Random pinning in a harmonic checkerboard lattice: the zero-point energy

Atoms of mass 1 on the infinite checkerboard lattice (a square lattice with both diagonals in every second square) have one displacement x each. A site has 4 square bonds and 2 diagonal bonds. A bond costs ½K(x_i − x_j)², with K = 1 (square) and 2 (diagonal), and each site has a tether 2x². Independently, with probability 1/2, each tether is removed.
Bound the quantum ground-state energy per atom, e, with ħ = 1.

Bounds and ranges, including those in percent, are rounded outwards (lower ends down, upper ends up). Gaps and other percentages come from the printed bounds.

Let ξ = 1 or 0 be the factor on a tether's stiffness, so that ξ_k = ⟨ξᵏ⟩ = 1/2 for every k ≥ 1. With D the force-constant matrix in mass-weighted coordinates, e = ½ tr √D per atom. This is 1.711085 to 1.711086 if every ξ = 1, and 1.366750 to 1.366770 if every ξ = 0. It is jointly concave in the ξ's and, as a trace norm, jointly convex in their square roots. By Jensen's inequality, the uniform crystal with ξ = 1/2 gives e ≤ 1.5520, and that with ξ = 1/4 = ⟨√ξ⟩² gives e ≥ 1.4640. Raising one ξ lowers D^(−1/2), and with it the slope of e in any other, so e is also concave in the probability. Two pure domains thus give e ≥ 1/2 × 1.711085 + 1/2 × 1.366750 ≥ 1.5389.

At most μ₀ = 1 mode per atom can have ω > 0. The moments μ_k = tr Dᵏ per atom are sums over closed walks on the atoms. Staying has the weight (8 + 4ξ)/m, and stepping along a bond −K/m. Using one tether j times brings a factor ξ_j:
μ₁ = 8 + 4ξ₁ = 10
μ₂ = 76 + 64ξ₁ + 16ξ₂ = 116
μ₃ = 776 + 912ξ₁ + 384ξ₂ + 64ξ₃ = 1456
μ₄ = 8228 + 12416ξ₁ + 6912ξ₂ + 384ξ₁² + 2048ξ₃ + 256ξ₄ = 19140

Now 2e sums ω over the modes, and μ_k sums ω²ᵏ. By Hölder's inequality, e ≤ ½√(μ₀μ₁) ≤ 1.5812 and e ≥ ½√(μ₁³/μ₂) ≥ 1.4680. Polynomials that are nonnegative for ω ≥ 0 and have no odd power beyond ω, summed over the modes, do better:
(ω − 3)⁴(ω² + 12ω + 45) = ω⁶ − 45ω⁴ + 1215ω² − 3888ω + 3645 ≥ 0, so 7776e ≤ 3645μ₀ + 1215μ₁ − 45μ₂ + μ₃, or e ≤ 1.5472.
ω(ω − 3)²(ω − 4)²(61ω³ + 854ω² + 4309ω + 8232) = 61ω⁸ − 3194ω⁶ + 64621ω⁴ − 762480ω² + 1185408ω ≥ 0, so 2370816e ≥ 762480μ₁ − 64621μ₂ + 3194μ₃ − 61μ₄, or e ≥ 1.5233.

Such polynomials with n double roots need the moments up to μ_2n, and the best roots are Gauss nodes. The moments are exact, from an expansion in the fluctuations of ξ with the listed number of terms.
n | μ_2n/μ_(2n−1) | terms | e ≥ | e ≤ | gap/upper bound | seconds from n − 1 to n
2 | 13.1 | 36 | 1.5297 | 1.5447 | 0.97% | 0.003
3 | 13.8 | 134 | 1.5389 | 1.5422 | 0.21% | 0.005
4 | 14.2 | 488 | 1.54087 | 1.54178 | 0.059% | 0.006
5 | 14.5 | 1712 | 1.541448 | 1.541702 | 0.016% | 0.02
6 | 14.6 | 5869 | 1.541609 | 1.541686 | 0.0050% | 0.04
8 | 14.9 | 65924 | 1.541672 | 1.541681 | 0.00058% | 0.7
In all, 1.541672 ≤ e ≤ 1.541681.

The random mixture lies 0.178% to 0.180% above two pure domains. At other probabilities, with n = 10:
probability | μ₁ | μ₂ | e ≥ | e ≤ | excess over domains
0.1 | 11.6 | 148 | 1.677488 | 1.677489 | 0.049% to 0.050%
0.25 | 11 | 136 | 1.626845 | 1.626846 | 0.113% to 0.114%
0.75 | 9 | 96 | 1.455271 | 1.455286 | 0.166% to 0.169%
0.9 | 8.4 | 84 | 1.402496 | 1.402585 | 0.092% to 0.101%